A Delsarte–Yudin test of a cyclic code of length 31 and dimension 10 over GF(2) as a ground state of 1/r⁴ on S³⁰

N = 1024 classical particles lie on the unit sphere in ℝ³¹, and r is the chord between two. The energy E sums 1/r⁴ over all 523776 pairs, and E₀ is its minimum. The candidate is the sequences of length 31 over GF(2) that obey the linear recurrence with characteristic polynomial z¹⁰ + z⁶ + z⁵ + z⁴ + 1, with each symbol replaced by ±1 and the whole vector normalized.

Bounds are rounded outwards (lower ones down, upper ones up). Unlike other decimals, differences from a bound (also as percentages) use its printed value, and shares of the slack are rounded so that they add up.

Words that differ in w places have the inner product 1 − (2/31)w. The code is linear, and listing it gives each word's partners as 31 at w = 10, 155 at w = 12, 310 at w = 14, 217 at w = 16, 155 at w = 18, 155 at w = 20.

With t = x·y = 1 − r²/2, a pair has f(t) = 1/(2 − 2t)². The zonal polynomials of S³⁰ are P₁ = t, P₂ = (31t² − 1)/30, P₃ = (11t³ − t)/10, P₄ = (385t⁴ − 66t² + 1)/320, P₅ = (259t⁵ − 70t³ + 3t)/192, P₆ = (3367t⁶ − 1295t⁴ + 105t² − 1)/2176, … Decimals are calculated from unrounded values, and then rounded.
t | partners n | f | P₂ | P₃ | P₄ | P₅
−9/31 | 155 | 961/6400 | 5/93 | 63/29791 | −5275/923521 | 0.0016029
−5/31 | 155 | 961/5184 | −1/155 | 343/29791 | −6586/4617605 | −0.0011377
−1/31 | 217 | 961/4096 | −1/31 | 95/29791 | 2689/923521 | −0.00049184
3/31 | 310 | 961/3136 | −11/465 | −1293/148955 | 5998/4617605 | 0.0011931
7/31 | 155 | 961/2304 | 3/155 | −1477/148955 | −0.0042635 | 3507/28629151
11/31 | 31 | 961/1600 | 3/31 | 407/29791 | −3482/923521 | −0.0031560
So E/N = ½ Σ n f = 140.5935. The candidate's structure factors S_k = 1 + Σ n P_k are S₁ = 0, S₂ = 0, S₃ = 0, S₄ = 4480/29791, S₅ = 1.2564, S₆ = 1.0849, so it's a 3-design. Any configuration's S_k are sums of squares, and for h = Σ c_k P_k,
2E/N = 1024c₀ − h(1) + Σ n (f − h) + Σ_(k≥1) c_k S_k.
A bound needs h ≤ f and c₁, c₂, … ≥ 0.

In an ideal 5-design, the 1023 partners would have Σt = −1, Σt² = 993/31, Σt³ = −1, Σt⁴ = 683/341, Σt⁵ = −1. Gauss quadrature puts them at the roots of 5467t³ + 5115t² − 187t − 155, that is at −0.9399, −0.1715, 0.1758, with weights 1.37, 516.29, 505.33. Let h touch f nearby. The divided differences of f at −9/10, −9/10, −1/6, −1/6, 1/6, 1/6 are
order 0: 25/361, 25/361, 9/49, 9/49, 9/25, 9/25
order 1: 500/6859, 2760/17689, 108/343, 648/1225, 108/125
order 2: 38100/336091, 26820/123823, 5508/8575, 6156/6125
order 3: 0.1407782, 247104/619115, 46656/42875
order 4: 0.2421997, 0.6459957
order 5: 0.3785587
Newton's products expand as
t + 9/10 = 9/10 + P₁
(t + 9/10)² = 2611/3100 + (9/5) P₁ + (30/31) P₂
(t + 9/10)²(t + 1/6) = 3691/18600 + (1321/1100) P₁ + (59/31) P₂ + (10/11) P₃
(t + 9/10)²(t + 1/6)² = 88157/1227600 + (424/825) P₁ + (5069/3255) P₂ + (64/33) P₃ + (64/77) P₄
(t + 9/10)²(t + 1/6)²(t − 1/6) = 6791/1473120 + (893/11088) P₁ + (7891/19530) P₂ + (22519/18315) P₃ + (1888/1155) P₄ + (192/259) P₅
So h = 0.2774137 + 0.6009748 P₁ + 0.9077695 P₂ + 1.063153 P₃ + 0.820113 P₄ + 0.2806304 P₅. The slack f − h = (1296/11763185)(t + 9/10)²(t + 1/6)²(t − 1/6)²(4101 − 3436t)/(1 − t)² is nonnegative on [−1, 1). Hence E₀/N ≥ (1024c₀ − h(1))/2 ≈ (1024 × 0.2774137 − 3.95005)/2, and
140.060 ≤ E₀/N ≤ 140.594.

These bounds differ by 0.534, which is 26% of the 2.04 saved over random positions. Of the slack, 5.8% comes from t = −9/31, under 0.1% from t = −5/31, 4.8% from t = −1/31, 5.0% from t = 3/31, 6.1% from t = 7/31, 33.6% from t = 11/31, 11.6% from S₄ and 33.1% from S₅.

Lower degrees give 127 (degree 1, contacts at −0.001), 132.8 (degree 2, contacts at −1, 0.03), 139.76 (degree 3, contacts at −0.193, 0.162) and 140.05 (degree 4, contacts at −1, −0.173, 0.175).